Contact forces on a line: energy bounds for AAB, ABB and AABB with masses 2 : 3

Particles on a continuous line, at zero total momentum, have H = Σpᵢ²/2mᵢ − Σgᵢⱼ δ(xᵢ − xⱼ), with ħ = 1, masses m_A = 2 and m_B = 3, and couplings g_AA = 0, g_AB = 1 and g_BB = 3. Like particles are bosons. Bound the bottom E of the spectrum of AAB, ABB and AABB, and test its stability.

Bounds given as decimals are rounded outwards (lower ones down, upper ones up), and decimal values of ε down. Percentages come from the printed numbers.

Pairs. If the kinetic energy is shared out as Σaᵢⱼpᵢⱼ², with pᵢⱼ conjugate to xᵢ − xⱼ, each attractive pair contributes at least −g²/4a. With μ the reduced mass, the naive a = 1/[2μ(N − 1)], for N particles, drops the pairs' overall motion, and Hall and Post's a = (mᵢ + mⱼ)/(2μΣm) does not. Their optimized version also mixes spectators' momenta into each pᵢⱼ (particles are numbered alphabetically). Percentages are gaps to the best upper bound, relative to its size.
For AAB, the attractive pairs AB get a = 5/24 and E ≥ 2 × (−6/5) = −12/5 (96%), or a = 25/84 and E ≥ 2 × (−21/25) = −42/25 (37%). With p₁₃ = (p₁ − p₃)/2 − (30/103)p₂, the shares can be a = 0.3992, rounded down, and E ≥ −1.253 (2.1%).
For ABB, the attractive pairs AB and BB get a = (5/24, 1/6) and E ≥ 2 × (−6/5) − 27/2 = −159/10 (75%), or a = (25/96, 1/4) and E ≥ 2 × (−24/25) − 9 = −273/25 (21%). With p₁₂ = (p₁ − p₂)/2 − (1/3)p₃ and p₂₃ = (p₂ − p₃)/2, the shares can be a = (0.19834, 0.32231), rounded down, and E ≥ −9.502 (4.9%).
For AABB, the attractive pairs AB and BB get a = (5/36, 1/9) and E ≥ 4 × (−9/5) − 81/4 = −549/20 (140%), or a = (5/24, 1/5) and E ≥ 4 × (−6/5) − 45/4 = −321/20 (40%). With p₁₃ = (p₁ − p₃)/2 − (51/166)p₂ − (29/83)p₄ and p₃₄ = (p₃ − p₄)/2, the shares can be a = (0.1918, 0.3159), rounded down, and E ≥ −12.34 (7.9%).

Orderings. Cut space into the orderings of the particles, and split each contact's g into shares y and y′ for the two orderings that meet there. In one ordering, give the particles numbers u that step up by y from left to right. Completing the squares |∂ᵢΨ + 2mᵢuᵢΨ|², with Σmu shifted to 0, absorbs those shares and leaves the energy ε = −2[Σmu² − (Σmu)²/Σm], so E ≥ min ε. One choice is y = g/2. Another is Barta's, 2mᵢuᵢ = −∂ᵢ ln ψ for ψ = exp(−Σκᵢⱼ|xᵢ − xⱼ|) with κ = μg, and then ε is ψ's local energy. Mirror images are counted together.
For AAB, κ = 0 (AA) and 6/5 (AB).
ordering | ε for y = g/2 | 2mu from ψ | its ε
AAB | −6/7 | −6/5, −6/5, 12/5 | −42/25
ABA | −2 | −6/5, 0, 6/5 | −18/25
Halving is limited by ABA, where u = (0, 1/2, 1) and E ≥ −2[11/4 − (7/2)²/7] = −2 (63%). Barta's choice is limited by AAB, and gives E ≥ −42/25 (37%).
For ABB, κ = 6/5 (AB) and 9/2 (BB).
ordering | ε for y = g/2 | 2mu from ψ | its ε
ABB | −183/16 | −12/5, −33/10, 57/10 | −8.670
BAB | −3 | −57/10, 0, 57/10 | −10.830
Halving is limited by ABB, where u = (0, 1/2, 2) and E ≥ −2[51/4 − (15/2)²/8] = −183/16 (26%). Barta's choice is limited by BAB, and gives E ≥ −10.830 (20%).
For AABB, κ = 0 (AA), 6/5 (AB) and 9/2 (BB).
ordering | ε for y = g/2 | 2mu from ψ | its ε
AABB | −57/4 | −12/5, −12/5, −21/10, 69/10 | −231/20
ABAB | −31/5 | −12/5, −9/2, 0, 69/10 | −51/4
ABBA | −77/4 | −12/5, −9/2, 9/2, 12/5 | −9.63
BAAB | −3 | −69/10, 0, 0, 69/10 | −15.87
Halving is limited by ABBA, where u = (0, 1/2, 2, 5/2) and E ≥ −2[101/4 − (25/2)²/10] = −77/4 (68%). Barta's choice is limited by BAAB, and gives E ≥ −15.87 (39%).

Best shares. Maximizing min ε, with y + y′ ≥ g at each contact, is a convex problem, whose solution is rounded here. The last column compares its multipliers with the orderings' probabilities in the best one-term trial state, each rounded so that they add up to 1. For AAB:
ordering | y | ε | probability
AAB | 0, 0.604 | −1.251 | 0.604 / 0.531
ABA | 0.396, 0.396 | −1.255 | 0.396 / 0.469
So E ≥ −1.255, and with six decimals in y, E ≥ −1.253 (2.1%, 0.05 s).
For ABB:
ordering | y | ε | probability
ABB | 0.13, 1.5 | −9.074 | 0.798 / 0.814
BAB | 0.87, 0.87 | −9.083 | 0.202 / 0.186
So E ≥ −9.083, and with six decimals in y, E ≥ −9.076 (0.15%, 0.01 s).
For AABB:
ordering | y | ε | probability
AABB | 0, 0.243, 1.5 | −11.49 | 0.384 / 0.371
ABAB | 0.022, 0.757, 0.981 | −11.49 | 0.270 / 0.256
ABBA | 0.019, 1.5, 0.019 | −11.49 | 0.282 / 0.322
BAAB | 0.978, 0, 0.978 | −11.48 | 0.064 / 0.051
So E ≥ −11.49, and with six decimals in y, E ≥ −11.483 (0.42%, 0.02 s).

Upper bounds. The state exp(−Σ c × gap between neighbours) is continuous if each rate c depends only on the two groups that the gap separates, and an ordering then has weight Π1/c, as does its mirror image.
For AAB, ψ has c = 6/5 (A|AB) and 12/5 (B|AA), and the weighted mean of its ε gives E ≤ −6/5. Rates (1.3, 2.3) give −1.219, and a sum of six such terms gives −1.227 (0.3 s).
For ABB, ψ has c = 12/5 (A|BB) and 57/10 (B|AB), and the weighted mean of its unrounded ε gives E ≤ −9.045. Rates (2.6, 5.7) give −9.057, and a sum of six such terms gives −9.062 (0.2 s).
For AABB, ψ has c = 12/5 (A|ABB), 69/10 (B|AAB), 24/5 (AA|BB) and 69/10 (AB|AB), and the weighted mean of its unrounded ε gives E ≤ −11.35. Rates (2.7, 6.8, 4.9, 7.1) give −11.412, and a sum of six such terms gives −11.435 (1.5 s).

Result. The same method bounds the fragments, whose energies are the break-up thresholds. For AAB, −1.253 ≤ E ≤ −1.227. The thresholds obey E(AB) ≥ −3/5 and E(AA) ≥ 0, so AAB is stable by at least 0.62. For ABB, −9.076 ≤ E ≤ −9.062. The thresholds obey E(BB) ≥ −27/4 and E(AB) ≥ −3/5, so ABB is stable by at least 2.3. For AABB, −11.483 ≤ E ≤ −11.435. The thresholds obey E(ABB) ≥ −9.076, E(BB) + E(AA) ≥ −6.750, E(AAB) ≥ −1.253 and E(AB) + E(AB) ≥ −1.200, so AABB is stable by at least 2.3.